Foreseeing from small pieces where a 2-RDM bound needs help: 10 electrons in 8 orbitals of diazomethane with its C–H4 and C–H5 bonds stretched to 1.40 Å

Diazomethane (CH₂N₂, SMILES C=[N+]=[N-], with its heavy atoms numbered from the left), with its C–H4 and C–H5 bonds stretched from 1.07 to 1.40 Å. Bond lengths in Å: C–N2 1.25; N2–N3 1.13. We keep 10 electrons in 8 localized RHF/cc-pVDZ orbitals, and freeze the other 12. Filled in the mean field: 1 = sp(N3), 2 = σ(C–H4), 3 = σ(C–H5), 4 = π(N2–N3), 5 = π(C–N2). Empty: 6 = π*(C–N2–N3), 7 = σ*(C–H4), 8 = σ*(C–H5).

H = Σ h_pq E_pq + ½ Σ (pq|rs)(E_pq E_rs − δ_qr E_ps), where E_pq = a_p†a_q + b_p†b_q, and a and b annihilate up and down electrons. Our bounds are for this finite model, defined by these rounded integrals, with h_pq = h_qp, (pq|rs) = (qp|rs) = (rs|pq) and all others zero. Repulsion integrals under 12 were replaced by their mean field. All energies are in millihartree.
h11 = −3685, h22 = −3367, h33 = −3367, h44 = −3612, h55 = −3545, h66 = −3308, h77 = −2812, h88 = −2812, h12 = −6, h13 = −6, h23 = −165, h27 = −473, h28 = −29, h37 = −29, h38 = −473, h45 = −118, h46 = 7, h56 = 40, h78 = 7
(11|11) = 768, (11|22) = 168, (11|33) = 168, (11|44) = 555, (11|55) = 241, (11|66) = 388, (11|77) = 165, (11|88) = 165, (22|22) = 597, (22|33) = 344, (22|44) = 214, (22|55) = 376, (22|66) = 323, (22|77) = 572, (22|88) = 350, (33|33) = 597, (33|44) = 214, (33|55) = 376, (33|66) = 323, (33|77) = 350, (33|88) = 572, (44|44) = 577, (44|55) = 326, (44|66) = 450, (44|77) = 213, (44|88) = 213, (55|55) = 501, (55|66) = 457, (55|77) = 377, (55|88) = 377, (66|66) = 504, (66|77) = 325, (66|88) = 325, (77|77) = 594, (77|88) = 357, (88|88) = 594
(14|14) = 69, (16|16) = 36, (23|23) = 14, (25|25) = 21, (26|26) = 16, (27|27) = 155, (28|28) = 18, (35|35) = 21, (36|36) = 16, (37|37) = 18, (38|38) = 155, (45|45) = 31, (46|46) = 116, (56|56) = 122, (57|57) = 14, (58|58) = 14, (67|67) = 12, (68|68) = 12, (78|78) = 18
(11|27) = 20, (11|38) = 20, (11|46) = 164, (11|56) = −77, (22|23) = 21, (22|27) = 18, (22|28) = −19, (22|37) = 34, (22|38) = 87, (22|45) = −25, (22|46) = −63, (22|56) = 80, (33|23) = 21, (33|27) = 87, (33|28) = 34, (33|37) = −19, (33|38) = 18, (33|45) = −25, (33|46) = −63, (33|56) = 80, (44|27) = 33, (44|38) = 33, (44|45) = 35, (44|46) = 95, (44|56) = −95, (44|78) = −16, (55|23) = 13, (55|27) = 94, (55|38) = 94, (55|45) = 18, (55|46) = −93, (55|78) = −28, (66|27) = 77, (66|38) = 77, (66|45) = 37, (66|46) = −34, (66|56) = −61, (66|78) = −23, (77|23) = 15, (77|28) = −19, (77|37) = 30, (77|38) = 94, (77|45) = −23, (77|46) = −65, (77|56) = 78, (88|23) = 15, (88|27) = 94, (88|28) = 30, (88|37) = −19, (88|45) = −23, (88|46) = −65, (88|56) = 78
(14|16) = 48, (23|27) = 20, (23|38) = 20, (23|56) = 16, (25|26) = 18, (25|57) = 15, (25|67) = 14, (26|57) = 13, (26|67) = 13, (27|38) = 40, (27|46) = −22, (27|56) = 33, (27|78) = −18, (28|78) = 12, (35|36) = 18, (35|58) = 15, (35|68) = 14, (36|58) = 13, (36|68) = 13, (37|78) = 12, (38|46) = −22, (38|56) = 33, (38|78) = −18, (45|46) = −20, (45|56) = −56, (57|67) = 12, (58|68) = 12

We want to raise a lower bound on the energy E of the lowest singlet. In a large molecule, trying every condition would be too slow. Can small pieces of it, as in the method of increments, tell us which to add? The variational 2-RDM (two-electron reduced density matrix) lower bound, or bootstrap, is a semidefinite program. Its unknowns are the one- and two-body moments (expectation values), and it minimizes ⟨H⟩ under conditions that the true state meets. The moments that it finds, the minimizer, need not be those of any state. They can be taken real, and averaged over spin rotations and the changes of orbitals' signs that leave H unchanged. We start with the sum rules ⟨N⟩ = 10, ⟨E_pq N⟩ = 10⟨E_pq⟩ and ⟨S²⟩ = 0, and with ⟨O†O⟩ ≥ 0 for every O that removes two electrons (the P condition), adds two (Q) or moves one (G). At each step we try several further conditions, and keep the cheapest that gains at least half as much as the best.

For orbital 1, say, α1 = a1†a1, β1 = b1†b1, α1′ = 1 − α1, n1 = E11, m1 = 2 − n1, S1 is its spin, and z1, s1 and d1 project on zero, single and double occupation. A configuration lists the number of electrons in each orbital. The upper bound comes from a trial state, here the lowest singlet eigenvector, at −20577.866. Its main configurations, with their weights rounded down, are 22222000 92.6%, 20222020 1.6%, 22022002 1.6%, 22220200 1.5%, 22202200 1.0%, 21221110 0.22%. Numbers are computed in floating point unless they are called proved. Proved bounds are rounded outwards. Unproved energies and gains can be off by 1 in their last digit, as we round them so that they add up. Working uses the printed numbers, an expectation value given without working uses the unrounded moments, and a 0 may be a small number rounded.

We group each empty orbital with the filled one with which it has the largest exchange integral (pq|pq), which gives {1}, {2,7}, {3,8}, {4} and {5,6}. A piece is a few of these groups, with the other orbitals frozen at their mean-field occupations. P, Q and G are exact for two electrons or two holes, so the error starts with pairs of groups. We compare them with the lowest singlet of each such piece that has two to four empty orbitals.
piece | filled orbitals | largest integral that excites both | gap
{2,3,7,8} | σ(C–H4) and σ(C–H5) | (27|38) = 40 | 0.918
{2,5,6,7} | σ(C–H4) and π(C–N2) | (27|56) = 33 | 1.428
{3,5,6,8} | σ(C–H5) and π(C–N2) | (38|56) = 33 | 1.428
If these errors simply added, the whole bound's would be 3.774.

Step 1. P, Q and G give −20583.698, which leaves a gap of 5.832. We show a few of the moments, rounded, in units of 10⁻⁴. We mostly pick ones that differ a lot from the trial state's, or that a test below depends on.
moment | meaning | trial state | minimizer
z3 | σ(C–H5) empty | 178 | 205
m4n6 | holes in π(N2–N3) times electrons in π*(C–N2–N3) | 522 | 588
m5n6 | holes in π(C–N2) times electrons in π*(C–N2–N3) | 764 | 905
n6n7 | electrons in π*(C–N2–N3) times electrons in σ*(C–H4) | 61 | 218
n6n8 | electrons in π*(C–N2–N3) times electrons in σ*(C–H5) | 61 | 218
S3·S6 | spin correlation of σ(C–H5) and π*(C–N2–N3) | 5 | 19
E72² | a pair from σ(C–H4) to σ*(C–H4) | −2616 | −2730
Against the trial state, the minimizer changes the terms of H that move no electrons by +8.71. Among the others, it saves most on moving a pair from σ(C–H4) to σ*(C–H4) (−1.76), then a pair from σ(C–H5) to σ*(C–H5) (−1.76), then a pair from π(C–N2) to π*(C–N2–N3) (−1.76).
With K = n6 + n7 + n8 electrons excited, ⟨K(K − 1)⟩/⟨K⟩ would be 1 for double excitations alone. It is 1.10 in the trial state and 1.61 in the minimizer, whose excitations come in larger bunches.

To find the numbered tests, we scan thousands of simple inequalities at the minimizer, and pick a few that it breaks, favouring short ones with a large estimated gain.

(1) The spin of π*(C–N2–N3) can couple to σ(C–H5) only while that holds one electron, and S3·S6 is −¾ in a singlet and ¼ in a triplet. So S3·S6 ≤ ¼ s3.
⟨¼ s3 − S3·S6⟩ = ¼(29) − 19 = −11.75, which is impossible. The trial state gives 7.9.

(2) An odd number of electrons in sp(N3), π(N2–N3) and π(C–N2) leaves a net spin. With Y = m1 + m4 + m5 − 2 n6 + 1 and T = S1 + S4 + S5, Y + 2Tz is odd, so its square is at least 1, and averaging over rotations gives 3Y² + 4T² ≥ 3.
⟨Y²⟩ = ⟨1 + 3 m1 + 3 m4 + 3 m5 + 2 z1 + 2 z4 + 2 z5 + 8 d6 + 2 m1m4 + 2 m1m5 − 4 m1n6 + 2 m4m5 − 4 m4n6 − 4 m5n6⟩ = 10000 + 3(6) + 3(304) + 3(467) + 2(3) + 2(129) + 2(200) + 8(338) + 2(0) + 2(2) − 4(12) + 2(86) − 4(588) − 4(905) = 9855
⟨T²⟩ = ⟨¾ s1 + ¾ s4 + ¾ s5 + 2 S1·S4 + 2 S1·S5 + 2 S4·S5⟩ = ¾(0) + ¾(46) + ¾(66) + 2(0) + 2(0) + 2(−22) = 40
⟨3Y² + 4T² − 3⟩ = 3(9855) + 4(40) − 30000 = −275, which is impossible. The trial state gives 66.

Erdahl's T1 condition is ⟨O†O + OO†⟩ ≥ 0 for any sum O of products of three annihilators. The three-body terms cancel. T2 is like T1, but for products of a creator followed by two annihilators. Braces limit O to some orbitals. Doublet or quartet limits O to that spin. We can ask that a few orbitals have a positive reduced density matrix, with only the electron numbers and spins that the other orbitals can complete. Its higher moments are new unknowns, shared with any other condition on those orbitals.
A condition's cost is its number of Lagrange multipliers: one for an equation or inequality, and r(r + 1)/2 for each spin block with r rows, which makes 6304 for P, Q and G. Its gain is the rise in the bound when we add it and solve again. Its gain in its piece is defined in the same way, for the piece made of its own orbitals, with the conditions kept so far that lie there.
condition | cost | gain in its piece | gain
T1 on {2,3,7,8} | 220 | 0.864 | 0.898
T1 on {2,5,6,7} | 220 | 1.361 | 0.151
quartet T2 on {3,5,6,8} | 300 | 1.361 | 0.808
density matrix of {2,3,7,8} | 902 | 0.918 | 1.698
density matrix of {2,5,6,7} | 902 | 1.428 | 1.112
density matrix of {3,5,6,8} | 902 | 1.428 | 1.112
We keep T1 on {2,3,7,8}, and the gap falls to 4.934.

Step 2.
moment | meaning | trial state | minimizer
m5n6 | holes in π(C–N2) times electrons in π*(C–N2–N3) | 764 | 903
n6n7 | electrons in π*(C–N2–N3) times electrons in σ*(C–H4) | 61 | 214
n6n8 | electrons in π*(C–N2–N3) times electrons in σ*(C–H5) | 61 | 214
E64² | a pair from π(N2–N3) to π*(C–N2–N3) | −2092 | −2205
E65² | a pair from π(C–N2) to π*(C–N2–N3) | −2534 | −2669
⟨K(K − 1)⟩/⟨K⟩ is 1.53, against 1.10 in the trial state.

The negative eigenvalues of the whole T1 matrix, over spin orbitals, add up to −964 in those units, with most weight on products of the orbitals 257 (9%), 358 (9%), 567 (8%) and 568 (8%). Those of T2 add up to −6437, led by 4†56 (3%), 5†56 (3%), 6†27 (2%) and 6†38 (2%).

(3) This tests the amplitude for moving a pair from π(N2–N3) to π*(C–N2–N3) with the T1 operators u = a5a6b6, v = a4a6b6 and w = a4b4a5, writing (u,v) for ⟨u†v + vu†⟩.
(u,u) = ⟨α5α6β6 + α5′α6′β6′⟩ = ⟨½ m5 + d6 − ½ m5n6⟩ = ½(466) + 340 − ½(903) = 121.5
(v,v) = ⟨α4α6β6 + α4′α6′β6′⟩ = ⟨½ m4 + d6 − ½ m4n6⟩ = ½(308) + 340 − ½(594) = 197
(w,w) = ⟨α4β4α5 + α4′β4′α5′⟩ = ⟨1 − m4 − ½ m5 + z4 + ½ m4m5⟩ = 10000 − 308 − ½(466) + 131 + ½(96) = 9638
(u,v) = ⟨−a5†a4 + a5†a4α6 + a5†a4β6⟩ = ⟨−½ E54 + ½ E54n6⟩ = −½(191) + ½(369) = 89
(u,w) = ⟨a6†b6†b4a4⟩ = ⟨½ E64²⟩ = ½(−2205) = −1102.5
(v,w) = ⟨−a6†b6†b4a5⟩ = ⟨−½ E64E65⟩ = −½(662) = −331
For O = 9u − 2v + w, (O,O) = 81(121.5) + 4(197) + 9638 − 36(89) + 18(−1102.5) − 4(−331) = −1457.5, which is impossible. The trial state gives 673.

T2′ extends T2 by letting each of its two squares add its own single annihilators, on any of the same orbitals, to O.
condition | cost | gain in its piece | gain
T1 on {3,5,6,8} | 220 | 1.361 | 0.240
quartet T2 on {2,3,7,8} | 300 | 0.000 | 0.048
T1 on {3,4,5,6,8} | 875 | 1.645 | 0.796
density matrix of {2,3,7,8} | 902 | 0.053 | 0.800
density matrix of {2,5,6,7} | 902 | 1.428 | 1.011
density matrix of {3,5,6,8} | 902 | 1.428 | 1.011
quartet T2 on {3,4,5,6,8} | 1275 | 1.861 | 1.006
T2′ on {2,3,7,8} | 2928 | 0.051 | 0.219
T2′ on {2,5,6,7} | 2928 | 1.413 | 0.810
We keep T1 on {3,4,5,6,8}, and the gap falls to 4.138.

Step 3.
moment | meaning | trial state | minimizer
m2n6 | holes in σ(C–H4) times electrons in π*(C–N2–N3) | 64 | 219
m2n7 | holes in σ(C–H4) times electrons in σ*(C–H4) | 754 | 834
n6n8 | electrons in π*(C–N2–N3) times electrons in σ*(C–H5) | 61 | 200
E72² | a pair from σ(C–H4) to σ*(C–H4) | −2616 | −2702
E63E85 | electrons from σ(C–H5) to π*(C–N2–N3) and from π(C–N2) to σ*(C–H5) | −325 | −612
⟨K(K − 1)⟩/⟨K⟩ is 1.49, against 1.10 in the trial state.

(4) This tests the amplitude for moving two electrons from σ(C–H4) and π*(C–N2–N3) to π(C–N2) and σ*(C–H4) with the T1 operators u = a2b6a7, v = b2a6a7 and w = a5a7b7.
(u,u) = ⟨α2β6α7 + α2′β6′α7′⟩ = ⟨½ m2 − ¼ m2n6 − ¼ m2n7 + ¼ n6n7 − ⅓ S2·S6 + ⅓ S2·S7 − ⅓ S6·S7⟩ = −1, which is already impossible
(v,v) = ⟨β2α6α7 + β2′α6′α7′⟩ = ⟨½ m2 − ¼ m2n6 − ¼ m2n7 + ¼ n6n7 − ⅓ S2·S6 − ⅓ S2·S7 + ⅓ S6·S7⟩ = −2, which is already impossible
(w,w) = ⟨α5α7β7 + α5′α7′β7′⟩ = ⟨½ m5 + d7 − ½ m5n7⟩ = 362
(u,v) = ⟨−a2†b6†b2a6⟩ = ⟨⅔ S2·S6⟩ = 11
(u,w) = ⟨−a5†b7†b6a2⟩ = ⟨−⅓ E52E76 − ⅙ E72E56⟩ = 84
(v,w) = ⟨a5†b7†b2a6⟩ = ⟨⅙ E52E76 + ⅓ E72E56⟩ = 14
For O = 4u − v − w, (O,O) = 16(−1) + (−2) + 362 − 8(11) − 8(84) + 2(14) = −388, which is impossible. The trial state gives 140.

From here on, if no candidate gains much, we also try T2′ on one or two pieces of three groups, which we pick by an estimate on the whole molecule.
condition | cost | gain in its piece | gain
T1 on {2,5,6,7} | 220 | 1.361 | 0.696
T1 on {3,5,6,8} | 220 | 1.361 | 0.000
T1 on {2,3,4,7,8} | 875 | 0.000 | 0.040
density matrix of {3,5,6,8} | 902 | 1.428 | 0.440
quartet T2 on {1,2,3,7,8} | 1275 | 0.001 | 0.109
T2′ on {2,3,7,8} | 2928 | 0.051 | 0.150
The last addition has cut the gain of T1 on {3,5,6,8} from 0.240 to 0.000. We keep T1 on {2,5,6,7}, and the gap falls to 3.442.

Step 4.
moment | meaning | trial state | minimizer
m2n6 | holes in σ(C–H4) times electrons in π*(C–N2–N3) | 64 | 212
m4n6 | holes in π(N2–N3) times electrons in π*(C–N2–N3) | 522 | 566
m5n6 | holes in π(C–N2) times electrons in π*(C–N2–N3) | 764 | 819
n6n7 | electrons in π*(C–N2–N3) times electrons in σ*(C–H4) | 61 | 238
E63E85 | electrons from σ(C–H5) to π*(C–N2–N3) and from π(C–N2) to σ*(C–H5) | −325 | −582
Against the trial state, the minimizer changes the terms of H that move no electrons by +6.84. Among the others, it saves most on moving two electrons from σ(C–H5) and π(C–N2) to π*(C–N2–N3) and σ*(C–H5) (−1.22), then two electrons from σ(C–H4) and π(C–N2) to π*(C–N2–N3) and σ*(C–H4) (−1.19), then an electron from σ*(C–H4) to σ*(C–H5) (−0.89).
⟨K(K − 1)⟩/⟨K⟩ is 1.54, against 1.10 in the trial state.

The negative eigenvalues of T1 add up to −679, led by 237 (7%), 257 (7%), 456 (6%) and 358 (5%). Those of T2 add up to −5179, led by 2†27 (2%), 5†27 (2%), 6†56 (2%) and 6†27 (2%).

(5) X = m1 + m4 + m5 − n6, or 6 less the electrons in sp(N3), π(N2–N3), π(C–N2) and π*(C–N2–N3), takes integer values, so X² ≥ X.
⟨X⟩ = ⟨m1 + m4 + m5 − n6⟩ = 11 + 299 + 452 − 712 = 50
⟨X²⟩ = ⟨m1 + m4 + m5 + n6 + 2 z1 + 2 z4 + 2 z5 + 2 d6 + 2 m1m4 + 2 m1m5 − 2 m1n6 + 2 m4m5 − 2 m4n6 − 2 m5n6⟩ = 11 + 299 + 452 + 712 + 2(5) + 2(123) + 2(181) + 2(318) + 2(0) + 2(2) − 2(22) + 2(49) − 2(566) − 2(819) = 16
⟨½X(X − 1)⟩ = ½(16) − ½(50) = −17, which is impossible. The trial state gives 5.3.

condition | cost | gain in its piece | gain
T1 on {2,4,5,6,7} | 875 | 0.746 | 0.321
density matrix of {3,5,6,8} | 902 | 1.428 | 0.223
T2′ on {2,3,7,8} | 2928 | 0.051 | 0.158
T2′ on {1,2,3,7,8} | 10455 | 0.052 | 0.212
T2′ on {2,3,5,6,7,8} | 30201 | 2.353 | 2.265
We keep T2′ on {2,3,5,6,7,8}, and the gap falls to 1.177.

In one more step we solve with 8 conditions, but the one that we would keep narrows the gap by only 4%. We stop without it.

At one of the four steps, a condition with the largest gain in its piece also gained most in the whole. These four additions cost 31516. Leaving out each addition in turn would lose 0.000, 0.048, 0.000 and 2.265. So T1 on {2,3,7,8}, for one, could now be dropped. For comparison, P, Q and G would leave 1.821 with all of T1 at a cost of 15792, or 0.153 with all of T2′ at a cost of 164856.

For the conditions that we kept, the Lagrange multipliers write H as a constant plus terms with nonnegative expectation values (a sum-of-squares certificate, too long to print). Rounding them and the trial state, checking in exact arithmetic and rounding the result outwards proves −20579.044 ≤ E ≤ −20577.866.
Evaluating the certificate in the trial state shows where the remaining gap is, rounded so as to add up: 0.012 in P, 0.112 in Q, 0.567 in G, 0.087 in T1 on {3,4,5,6,8} and 0.399 in T2′ on {2,3,5,6,7,8}. The other conditions have under 0.001 each.